Bounds on the magnetization curve of the spin-1/2 Heisenberg antiferromagnet on the three-dimensional Lieb lattice

Spins 1/2 sit on the infinite three-dimensional Lieb lattice (a simple cubic lattice with an extra site on every bond). Its 3D cell has four sites (A, B1 to B3), and B1(0,1,0) is B1 shifted by (0,1,0) cells. Each cell's six bonds are equivalent, with J = 1: A–B1, A–B1(0,1,0), A–B2, A–B2(0,0,1), A–B3, A–B3(−1,0,0).
H = Σ J Sᵢ·Sⱼ − h Σ Sᶻᵢ counts each bond once, with ħ = 1. Bound the ground-state energy per site e at every h ≥ 0, and the field h* at which all spins become polarized.

Decimal bounds and ranges are rounded outwards (lower ends down, upper ends up). Gaps come from the rounded bounds.

Let c be the mean of ⟨S·S⟩ over the bonds, and m that of ⟨Sᶻ⟩, which by site letter is m = (1/4)m(A) + (3/4)m(B). Then e = (3/2)c − hm. A piece with total spin T has Tᶻ ≤ T, so any rising line under its levels, plotted against T, is an operator inequality in Tᶻ. Averaged over the piece's symmetry copies, it holds for these means in any state. S₁, S₂, … are a piece's spins as listed, and a sum of spins shares its letter with its quantum number.

The bond A–B1 has levels −3/4, 1/4 at T = 0, 1, so c ≥ max[−3/4, m(A) + m(B) − 3/4].
(a) On the six-arm star {A, B1, B2, B3, B1(0,1,0), B2(0,0,1), B3(−1,0,0)}, K = S₂+…+S₇ and T = S₁+K give S₁·K = (1/2)T(T+1) − (1/2)K(K+1) − 3/8. Its lowest level for each T is −1, −3/2, −2, 3/2 at T = 1/2, 3/2, 5/2, 7/2, and Tᶻ averages to m(A) + 6m(B). So
  6c ≥ max[−2, (7/2)m(A) + 21m(B) − 43/4].

Minimizing e under these, with c ≤ 1/4, |m(A)| ≤ 1/2 and |m(B)| ≤ 1/2, gives a broken line:
h | optimal c | optimal m(A), m(B) | e ≥
0 to 14/3 | −1/3 | 0, 5/12 | −1/2 − (5/16)h
above 14/3 | 1/4 | 1/2, 1/2 | 3/8 − (1/2)h
As e is concave in h, and its slope is at least −1/2, only the corners need proof, each by a positive combination of the inequalities:
  h = 0: e = (3/2)c ≥ −1/2
  h = 14/3: e = (7/10)(c − m(A) − m(B)) + (1/15)(12c − 7m(A) − 42m(B)) ≥ −21/40 − 43/30 = −47/24

Trial states give upper bounds. In the cone state the spins have azimuth 0° at A, 180° at B1, 180° at B2, 180° at B3 in every cell, and one polar angle θ. So e ≤ −(3/8) sin²θ + (3/8) cos²θ − (1/2)h cos θ, which is least at cos θ = (1/3)h, up to 1.
State 1 has A down and the rest up: c = −1/4 and m = 1/4, so e ≤ −3/8 − (1/4)h.
State 2 has all spins up: c = 1/4 and m = 1/2, so e ≤ 3/8 − (1/2)h.

The pieces are added one at a time below. Gaps are relative to 0.375, the size of the trial energy at h = 0. The last column is what the inequalities allow once e is at most the trial energy, before that is rounded.
h | e ≥ from bonds | with (a) | e ≤ | gap | m over its saturated value
0 | −1.125 | −0.500 | −0.375 (state 1) | 33% | ≤ 0.68
1 | −1.375 | −0.813 | −0.625 (state 1) | 50% | 0.25 to 0.73
2 | −1.625 | −1.125 | −0.875 (state 1) | 67% | 0.37 to 0.82
3 | −1.875 | −1.438 | −1.125 (state 2) | 83% | 0.41 to 1.00
4 | −2.125 | −1.750 | −1.625 (state 2) | 33% | 0.56 to 1.00

Above h = 14/3 the lower bound equals the polarized state's energy, so h* ≤ 14/3. The cone is lower than that state up to h = 3. Small tilts εu, with u = 3, −1, −1, −1 on A, B1, B2, B3, do better. As Σ(uᵢ − uⱼ)² is 96, they change a cell's energy by ε²/2 times hΣSᵢuᵢ² − ΣJSᵢSⱼ(uᵢ − uⱼ)² = 6h − 24, which is negative for h < 4. So 4.000 ≤ h* ≤ 4.667.